A ground-state mean from energy bounds: the XYZ model on an open chain of four sites

Each site has a spin ½ with Pauli matrices X, Y, Z, and a string is a product of these. Enclose ⟨O⟩ in any ground state, for
  (a) H = X₁X₂ + X₂X₃ + X₃X₄ + Y₁Y₂ + Y₂Y₃ + Y₃Y₄ + 4Z₁Z₂ + 4Z₂Z₃ + 4Z₃Z₄
    O = −X₁X₂ − X₂X₃ − X₃X₄
  (b) H = −X₁X₂ − X₂X₃ − X₃X₄ − 4Y₁Y₂ − Y₂Y₃ − 4Y₃Y₄ + 4Z₁Z₂ + 3Z₂Z₃ + 4Z₃Z₄
    O = X₁X₂ + X₂X₃ + X₃X₄
  (c) H = 2X₁X₂ + 2X₂X₃ + 2X₃X₄ + 3Y₁Y₂ + 2Y₂Y₃ + 3Y₃Y₄ + 4Z₁Z₂ + Z₂Z₃ + 4Z₃Z₄
    O = −Y₃Y₄

Bounds are rounded outwards (lower ones down, upper ones up). Percentages come from the rounded numbers as printed.

(a) For an upper bound, take these blocks side by side (unnormalized, with Z = 1 on ↑):
  |↑↓⟩ − 4|↓↑⟩ on sites 1 and 2, with ⟨X₂⟩ = ⟨Y₂⟩ = 0, ⟨Z₂⟩ = 15/17, ⟨X₁X₂⟩ = ⟨Y₁Y₂⟩ = −8/17, ⟨Z₁Z₂⟩ = −1
  |↑↓⟩ − 4|↓↑⟩ on sites 3 and 4, with ⟨X₃⟩ = ⟨Y₃⟩ = 0, ⟨Z₃⟩ = −15/17, ⟨X₃X₄⟩ = ⟨Y₃Y₄⟩ = −8/17, ⟨Z₃Z₄⟩ = −1
A term's mean is the product of its parts' means in the blocks. This gives ⟨H⟩ = −8/17 − 8/17 − 8/17 − 8/17 + 4·(−1) + 4·(15/17)·(−15/17) + 4·(−1) = −3756/289 ≤ −12.9965.

If K = H + λO has ⟨K⟩ ≥ L in every state, then in a ground state λ⟨O⟩ is at least L minus the trial energy.

For λ = 1, K = Y₁Y₂ + Y₂Y₃ + Y₃Y₄ + 4Z₁Z₂ + 4Z₂Z₃ + 4Z₃Z₄. On any set of mutually anticommuting strings P, Σ⟨P⟩² ≤ 1, because the operator Σ⟨P⟩P has the mean Σ⟨P⟩² and squares to that same number. These inequalities can be added with weights. The weighted sets
  1 × {Y₁Y₂, Z₂Z₃}
  2 × {Y₂Y₃, Z₁Z₂}
  2 × {Y₂Y₃, Z₃Z₄}
  1 × {Y₃Y₄, Z₂Z₃}
add up to ⟨Y₁Y₂⟩² + 4⟨Y₂Y₃⟩² + ⟨Y₃Y₄⟩² + 2⟨Z₁Z₂⟩² + 2⟨Z₂Z₃⟩² + 2⟨Z₃Z₄⟩² ≤ 6. By Cauchy–Schwarz, with each squared coupling divided by its coefficient in that sum,
  ⟨K⟩² ≤ 6·(1 + 1/4 + 1 + 16/2 + 16/2 + 16/2) = 315/2,
so ⟨O⟩ ≥ (−√(315/2) + 12.9965) ≥ 0.446.

For λ = −4, K = 5X₁X₂ + 5X₂X₃ + 5X₃X₄ + Y₁Y₂ + Y₂Y₃ + Y₃Y₄ + 4Z₁Z₂ + 4Z₂Z₃ + 4Z₃Z₄. The weighted sets
  4 × {X₂X₃, Z₁Z₂}
  1 × {X₂X₃, Y₁Y₂}
  5 × {X₁X₂, Z₂Z₃}
  3 × {X₃X₄, Z₂Z₃}
  2 × {X₃X₄, Y₂Y₃}
  4 × {X₂X₃, Z₃Z₄}
  1 × {X₂X₃, Y₃Y₄}
add up to 5⟨X₁X₂⟩² + 10⟨X₂X₃⟩² + 5⟨X₃X₄⟩² + ⟨Y₁Y₂⟩² + 2⟨Y₂Y₃⟩² + ⟨Y₃Y₄⟩² + 4⟨Z₁Z₂⟩² + 8⟨Z₂Z₃⟩² + 4⟨Z₃Z₄⟩² ≤ 20. By Cauchy–Schwarz,
  ⟨K⟩² ≤ 20·(25/5 + 25/10 + 25/5 + 1 + 1/2 + 1 + 16/4 + 16/8 + 16/4) = 500,
so ⟨O⟩ ≤ (√500 − 12.9965)/4 ≤ 2.342.

Hence 0.446 ≤ ⟨O⟩ ≤ 2.342, which is 32% of [−3, 3]. Numerically (uncertified) ⟨O⟩ ≈ 1.570.

(b) For an upper bound, start from the state with Z₁Z₂ = Z₃Z₄ = −1, Y₁Y₂ = Y₃Y₄ = 1. With c = cos θ and s = sin θ, U = exp(iθG/2) has U†PU = cP + i·sPG if P anticommutes with G. Apply U for
  G = Y₁X₂Z₃, c₁ = 24/25, s₁ = 7/25
Only products of the fixed strings have nonzero means in the starting state, so ⟨X₁X₂⟩ = ⟨X₃X₄⟩ = ⟨Y₁Y₂⟩ = ⟨Y₃Y₄⟩ = c₁ = 24/25, ⟨X₂X₃⟩ = ⟨Y₂Y₃⟩ = 0, ⟨Z₁Z₂⟩ = ⟨Z₃Z₄⟩ = −1, ⟨Z₂Z₃⟩ = −s₁ = −7/25. This gives ⟨H⟩ = −24/25 − 24/25 − 4·(24/25) − 4·(24/25) + 4·(−1) + 3·(−7/25) + 4·(−1) = −18.44.

For λ = 1, K = −4Y₁Y₂ − Y₂Y₃ − 4Y₃Y₄ + 4Z₁Z₂ + 3Z₂Z₃ + 4Z₃Z₄. The weighted sets
  1 × {Y₁Y₂, Z₂Z₃}
  1 × {Y₂Y₃, Z₁Z₂}
  1 × {Y₂Y₃, Z₃Z₄}
  1 × {Y₃Y₄, Z₂Z₃}
add up to ⟨Y₁Y₂⟩² + 2⟨Y₂Y₃⟩² + ⟨Y₃Y₄⟩² + ⟨Z₁Z₂⟩² + 2⟨Z₂Z₃⟩² + ⟨Z₃Z₄⟩² ≤ 4. By Cauchy–Schwarz,
  ⟨K⟩² ≤ 4·(16 + 1/2 + 16 + 16 + 9/2 + 16) = 276,
so ⟨O⟩ ≥ (−√276 + 18.44) ≥ 1.826.

For λ = −4, K = −5X₁X₂ − 5X₂X₃ − 5X₃X₄ − 4Y₁Y₂ − Y₂Y₃ − 4Y₃Y₄ + 4Z₁Z₂ + 3Z₂Z₃ + 4Z₃Z₄. The weighted sets
  3 × {X₂X₃, Z₁Z₂}
  3 × {X₂X₃, Y₁Y₂}
  4 × {X₁X₂, Z₂Z₃}
  3 × {X₃X₄, Z₂Z₃}
  1 × {X₃X₄, Y₂Y₃}
  2 × {X₂X₃, Z₃Z₄}
  1 × {Y₂Y₃, Z₃Z₄}
  3 × {X₂X₃, Y₃Y₄}
add up to 4⟨X₁X₂⟩² + 11⟨X₂X₃⟩² + 4⟨X₃X₄⟩² + 3⟨Y₁Y₂⟩² + 2⟨Y₂Y₃⟩² + 3⟨Y₃Y₄⟩² + 3⟨Z₁Z₂⟩² + 7⟨Z₂Z₃⟩² + 3⟨Z₃Z₄⟩² ≤ 20. By Cauchy–Schwarz,
  ⟨K⟩² ≤ 20·(25/4 + 25/11 + 25/4 + 16/3 + 1/2 + 16/3 + 16/3 + 9/7 + 16/3) = 175060/231,
so ⟨O⟩ ≤ (√(175060/231) − 18.44)/4 ≤ 2.273.

Hence 1.826 ≤ ⟨O⟩ ≤ 2.273, which is 7.5% of [−3, 3]. Numerically ⟨O⟩ ≈ 1.994.

(c) For an upper bound, start from the state with X₁X₂ = Z₁Z₂ = Z₃Z₄ = Y₃Y₄ = −1. Apply U in turn for
  G = Y₂X₃Z₄, c₁ = 40/41, s₁ = 9/41
  G = X₂Z₃Y₄, c₂ = 40/41, s₂ = 9/41
Then ⟨X₁X₂⟩ = ⟨X₃X₄⟩ = −c₁ = −40/41, ⟨X₂X₃⟩ = −s₂ = −9/41, ⟨Y₁Y₂⟩ = ⟨Y₃Y₄⟩ = −c₂ = −40/41, ⟨Y₂Y₃⟩ = −s₁ = −9/41, ⟨Z₁Z₂⟩ = ⟨Z₃Z₄⟩ = −c₁c₂ = −1600/1681, ⟨Z₂Z₃⟩ = −s₁s₂ = −81/1681. This gives ⟨H⟩ = 2·(−40/41) + 2·(−9/41) + 2·(−40/41) + 3·(−40/41) + 2·(−9/41) + 3·(−40/41) + 4·(−1600/1681) − 81/1681 + 4·(−1600/1681) ≤ −18.2968.

For λ = 3, K = 2X₁X₂ + 2X₂X₃ + 2X₃X₄ + 3Y₁Y₂ + 2Y₂Y₃ + 4Z₁Z₂ + Z₂Z₃ + 4Z₃Z₄. The weighted sets
  4 × {X₂X₃, Z₁Z₂}
  2 × {X₂X₃, Y₁Y₂}
  2 × {X₁X₂, Z₂Z₃}
  1 × {Y₁Y₂, Z₂Z₃}
  2 × {X₃X₄, Y₂Y₃}
  4 × {Y₂Y₃, Z₃Z₄}
add up to 2⟨X₁X₂⟩² + 6⟨X₂X₃⟩² + 2⟨X₃X₄⟩² + 3⟨Y₁Y₂⟩² + 6⟨Y₂Y₃⟩² + 4⟨Z₁Z₂⟩² + 3⟨Z₂Z₃⟩² + 4⟨Z₃Z₄⟩² ≤ 15. By Cauchy–Schwarz,
  ⟨K⟩² ≤ 15·(4/2 + 4/6 + 4/2 + 9/3 + 4/6 + 16/4 + 1/3 + 16/4) = 250,
so ⟨O⟩ ≥ (−√250 + 18.2968)/3 ≥ 0.828.

From above we keep the trivial ⟨O⟩ ≤ 1.

Hence 0.828 ≤ ⟨O⟩ ≤ 1.000, which is 8.6% of [−1, 1]. Numerically ⟨O⟩ ≈ 0.980.